The saturation field of a Heisenberg magnet on a graph of six sites and six bonds

Site i has spin sᵢ and spin vector Sᵢ (ħ = 1). When −BΣᵢ Sᵢᶻ is added, the fully polarized state is a ground state exactly when B ≥ B*. Enclose B* for
  (a) H = S₁·S₂ + S₂·S₃ + S₂·S₄ + S₂·S₅ + S₂·S₆ + S₅·S₆, with spin 2 on sites 1, 3, 4, 5 and 6; 1 on site 2
  (b) H = 2S₁·S₂ + 2S₂·S₃ + 2S₂·S₄ + 2S₂·S₅ + 2S₂·S₆ + S₅·S₆, with spin 1/2 on sites 1, 3, 4, 5 and 6; 3/2 on site 2
  (c) H = S₁·S₂ + S₂·S₃ + S₂·S₄ + S₂·S₅ + S₂·S₆ + S₅·S₆, with all spins 1/2
  (d) H = S₁·S₂ + S₂·S₃ + S₂·S₄ + S₂·S₅ + S₂·S₆ + S₅·S₆, with all spins 3/2

Bounds are rounded outwards (lower ones down, upper ones up). Percentages come from the rounded numbers as printed.

(a) Put nᵢ = sᵢ − Sᵢᶻ ≥ 0 and let J be the couplings. Counted from the polarized state, the energy is Σ Jnᵢnⱼ + Σ (B − Σⱼ Jsⱼ)nᵢ plus the transverse exchange. With |A|² = A†A, that exchange is the cross part of W/2, where
  W = (1/5)|5S₁⁺ + S₂⁺|² + (1/5)|S₂⁺ + 5S₃⁺|² + (1/5)|S₂⁺ + 5S₄⁺|² + (1/10)|2S₂⁺ + 5S₅⁺ + 5S₆⁺|² + (3/2)|S₅⁺ − S₆⁺|².
The rest of W is Σ κᵢSᵢ⁻Sᵢ⁺, and Sᵢ⁻Sᵢ⁺ = nᵢ(2sᵢ + 1 − nᵢ) ≤ 2sᵢnᵢ. Both W and Σ Jnᵢnⱼ are nonnegative and can be dropped. So no number of flips lowers the energy once B ≥ Σⱼ Jsⱼ + κᵢsᵢ at every site:
site | Σⱼ Jsⱼ | κᵢ | field
1 | 1 | 5 | 11
2 | 10 | 1/5 + 1/5 + 1/5 + 2/5 = 1 | 11
3 | 1 | 5 | 11
4 | 1 | 5 | 11
5 | 3 | 5/2 + 3/2 = 4 | 11
6 | 3 | 5/2 + 3/2 = 4 | 11
So B* ≤ 11.

One magnon, made by Σ uᵢSᵢ⁻, lowers the energy if B < Σ Jsᵢsⱼ(uᵢ − uⱼ)²/Σ sᵢuᵢ². With u = (−1, 8, −1, −1, −1, −1),
  B* ≥ [10·9²]/[10·1² + 8²] = 405/37 ≥ 10.9459.

Hence 10.9459 ≤ B* ≤ 11, a gap of 0.49% of the lower bound. Numerically (uncertified) B* ≈ 11.0000, so the lower bound has all of the slack.

(b) Now
  W = (2/5)|5S₁⁺ + S₂⁺|² + (2/5)|S₂⁺ + 5S₃⁺|² + (2/5)|S₂⁺ + 5S₄⁺|² + (1/5)|2S₂⁺ + 5S₅⁺ + 5S₆⁺|² + 4|S₅⁺ − S₆⁺|².
It is enough that B reach these fields:
site | Σⱼ Jsⱼ | κᵢ | field
1 | 3 | 10 | 8
2 | 5 | 2/5 + 2/5 + 2/5 + 4/5 = 2 | 8
3 | 3 | 10 | 8
4 | 3 | 10 | 8
5 | 7/2 | 5 + 4 = 9 | 8
6 | 7/2 | 5 + 4 = 9 | 8
So B* ≤ 8.

With u = (−3, 5, −3, −3, −3, −3),
  B* ≥ [(15/2)·8²]/[(5/2)·3² + (3/2)·5²] = 8. The bounds meet, so B* = 8.

(c) Now
  W = (1/5)|5S₁⁺ + S₂⁺|² + (1/5)|S₂⁺ + 5S₃⁺|² + (1/5)|S₂⁺ + 5S₄⁺|² + (1/10)|2S₂⁺ + 5S₅⁺ + 5S₆⁺|² + (3/2)|S₅⁺ − S₆⁺|².
It is enough that B reach these fields:
site | Σⱼ Jsⱼ | κᵢ | field
1 | 1/2 | 5 | 3
2 | 5/2 | 1/5 + 1/5 + 1/5 + 2/5 = 1 | 3
3 | 1/2 | 5 | 3
4 | 1/2 | 5 | 3
5 | 1 | 5/2 + 3/2 = 4 | 3
6 | 1 | 5/2 + 3/2 = 4 | 3
So B* ≤ 3.

With u = (−1, 5, −1, −1, −1, −1),
  B* ≥ [(5/4)·6²]/[(5/2)·1² + (1/2)·5²] = 3. The bounds meet, so B* = 3.

(d) Now
  W = (1/5)|5S₁⁺ + S₂⁺|² + (1/5)|S₂⁺ + 5S₃⁺|² + (1/5)|S₂⁺ + 5S₄⁺|² + (1/10)|2S₂⁺ + 5S₅⁺ + 5S₆⁺|² + (3/2)|S₅⁺ − S₆⁺|².
It is enough that B reach these fields:
site | Σⱼ Jsⱼ | κᵢ | field
1 | 3/2 | 5 | 9
2 | 15/2 | 1/5 + 1/5 + 1/5 + 2/5 = 1 | 9
3 | 3/2 | 5 | 9
4 | 3/2 | 5 | 9
5 | 3 | 5/2 + 3/2 = 4 | 9
6 | 3 | 5/2 + 3/2 = 4 | 9
So B* ≤ 9.

With u = (−1, 5, −1, −1, −1, −1),
  B* ≥ [(45/4)·6²]/[(15/2)·1² + (3/2)·5²] = 9. The bounds meet, so B* = 9.